Counting the levels of a sum of two powers

In the continuum in three dimensions, H = −∇² + V(r) (ħ = 1, mass ½), with V(r) = r^(3/2) + 15r. For E = 60, 50 and 37, limit the number N(ℓ) of levels below E with angular momentum ℓ, and the total Σ(2ℓ + 1)N(ℓ).

Limits and their constants are rounded outwards to the digits shown (lower ones down, upper ones up), before being turned into whole counts. The tables' limits and the percentages come from the printed numbers.

In t = ln r, N(ℓ) counts the levels of −d²/dt² − q below −λ², where λ = ℓ + ½ and q = r²(E − V). At E = 60, q = 60r² − 15r³ − r^(7/2), which peaks at r ≈ 2.4 and vanishes at 3.55. As q ≤ 116.85 ≤ 11.5², only ℓ ≤ 10 can count (Hardy). Each nodal interval needs its own share of ∫q₊^p dt, where q₊ = max(q, 0) (Bargmann for p = 1, otherwise Glaser–Martin–Grosse–Thirring):
∫q₊ dt ≈ 130.30, times 1/2, gives N ≤ 65.15/λ
∫q₊² dt ≈ 10266.6, times 3/16, gives N ≤ 1925/λ³
∫q₊⁴ dt ≈ 9.6711×10⁷, times 945/8192, gives N ≤ 11160000/λ⁷
∫√q₊ dt ≈ 18.586, times 2/π, gives N ≤ 11.84, as V is monotonic (Calogero–Cohn)
Solvable wells in t, with y ∝ r^b, give both limits. Morse's c + A(2y − y²) has ⌈(√A − √(λ² − c))/|b| − ½⌉ levels. A negative count means none. Interval arithmetic proves:
(a) Aimed at ℓ = 0, y = (r/2.4)² allows q ≥ 110(2y − y²), so N ≥ ⌈4.744 − λ/2⌉.
(b) Aimed at ℓ = 0, y = (r/2.3)^(3/2) allows q ≤ 120(2y − y²), so N ≤ ⌈6.803 − 2λ/3⌉.
The table has the three integral limits that depend on λ, which are to be rounded down, and the lettered ones, which are to be rounded up. Then come the range that all the limits prove, Calogero and Cohn's included, and the true N from a validated node count.
ℓ | p=1 | p=2 | p=4 | (a) | (b) | proved | N
0 | 130.3 | 15400 | 1430000000 | 4.49 | 6.47 | 5–7 | 6
1 | 43.5 | 571 | 654000 | 3.99 | 5.81 | 4–6 | 5
2 | 26.1 | 124 | 18300 | 3.49 | 5.14 | 4–6 | 5
3 | 18.7 | 44.9 | 1740 | 2.99 | 4.47 | 3–5 | 4
4 | 14.5 | 21.2 | 299 | 2.49 | 3.81 | 3–4 | 4
5 | 11.9 | 11.6 | 73.4 | 1.99 | 3.14 | 2–4 | 3
6 | 10.1 | 7.01 | 22.8 | 1.49 | 2.47 | 2–3 | 2
7 | 8.69 | 4.57 | 8.37 | 0.99 | 1.81 | 1–2 | 2
8 | 7.67 | 3.14 | 3.49 | 0.49 | 1.14 | 1–2 | 1
9 | 6.86 | 2.25 | 1.60 | −0.01 | 0.47 | 0–1 | 1
10 | 6.21 | 1.67 | 0.80 | −0.51 | −0.19 | 0 | 0
The total, 235, is bracketed by 5 + 12 + 20 + 21 + 27 + 22 + 26 + 15 + 17 = 165 and 7 + 18 + 30 + 35 + 36 + 44 + 39 + 30 + 34 + 19 = 292. For ℓ ≤ 10, Bargmann alone allows 1371, and all the integrals 617. Numerically, as λ rises from ½, N drops at λ ≈ 0.82, 2.72, 4.57, 6.38, 8.17 and 9.93. These have Σλ ≈ 32.59 and Σλ³ ≈ 1900, which are 50% and 99% of their Lieb–Thirring limits, 65.15 and 1925.

At E = 50, q = 50r² − 15r³ − r^(7/2), which peaks at r ≈ 2.0 and vanishes at 2.99. As q ≤ 68.69 ≤ 8.5², only ℓ ≤ 7 can count. The integrals are about 76.642, 3550.1, 1.1556×10⁷ and 14.258, so N ≤ 38.33/λ, 665.7/λ³, 1334000/λ⁷ and 9.08.
(a) Aimed at ℓ = 0, y = (r/2)² allows q ≥ 68(2y − y²), so N ≥ ⌈3.623 − λ/2⌉.
(b) Aimed at ℓ = 0, y = (r/2)^(3/2) allows q ≤ 70(2y − y²), so N ≤ ⌈5.078 − 2λ/3⌉.
ℓ | p=1 | p=2 | p=4 | (a) | (b) | proved | N
0 | 76.7 | 5330 | 171000000 | 3.37 | 4.75 | 4–5 | 4
1 | 25.6 | 198 | 78100 | 2.87 | 4.08 | 3–5 | 4
2 | 15.4 | 42.7 | 2190 | 2.37 | 3.42 | 3–4 | 3
3 | 10.96 | 15.6 | 208 | 1.87 | 2.75 | 2–3 | 3
4 | 8.52 | 7.31 | 35.8 | 1.37 | 2.08 | 2–3 | 2
5 | 6.97 | 4.01 | 8.77 | 0.87 | 1.42 | 1–2 | 2
6 | 5.90 | 2.43 | 2.73 | 0.37 | 0.75 | 1 | 1
7 | 5.12 | 1.58 | 0.9994 | −0.13 | 0.08 | 0 | 0
The total, 105, is bracketed by 4 + 9 + 15 + 14 + 18 + 11 + 13 = 84 and 5 + 15 + 20 + 21 + 27 + 22 + 13 = 123.

At E = 37, q = 37r² − 15r³ − r^(7/2), which peaks at r ≈ 1.5 and vanishes at 2.24. As q ≤ 28.5 ≤ 5.5², only ℓ ≤ 4 can count. The integrals are about 31.822, 611.50, 342530 and 9.1902, so N ≤ 15.92/λ, 114.7/λ³, 39520/λ⁷ and 5.86.
(a) Aimed at ℓ = 0, y = (r/1.5)² allows q ≥ 28(2y − y²), so N ≥ ⌈2.145 − λ/2⌉.
(b) Aimed at ℓ = 0, y = (r/1.5)^(3/2) allows q ≤ 29(2y − y²), so N ≤ ⌈3.091 − 2λ/3⌉.
ℓ | p=1 | p=2 | p=4 | (a) | (b) | proved | N
0 | 31.9 | 918 | 5060000 | 1.89 | 2.76 | 2–3 | 3
1 | 10.7 | 33.99 | 2320 | 1.39 | 2.10 | 2–3 | 2
2 | 6.37 | 7.35 | 64.8 | 0.89 | 1.43 | 1–2 | 2
3 | 4.55 | 2.68 | 6.15 | 0.39 | 0.76 | 1 | 1
4 | 3.54 | 1.26 | 1.06 | −0.11 | 0.10 | 0–1 | 0
The total, 26, is bracketed by 2 + 6 + 5 + 7 = 20 and 3 + 9 + 10 + 7 + 9 = 38.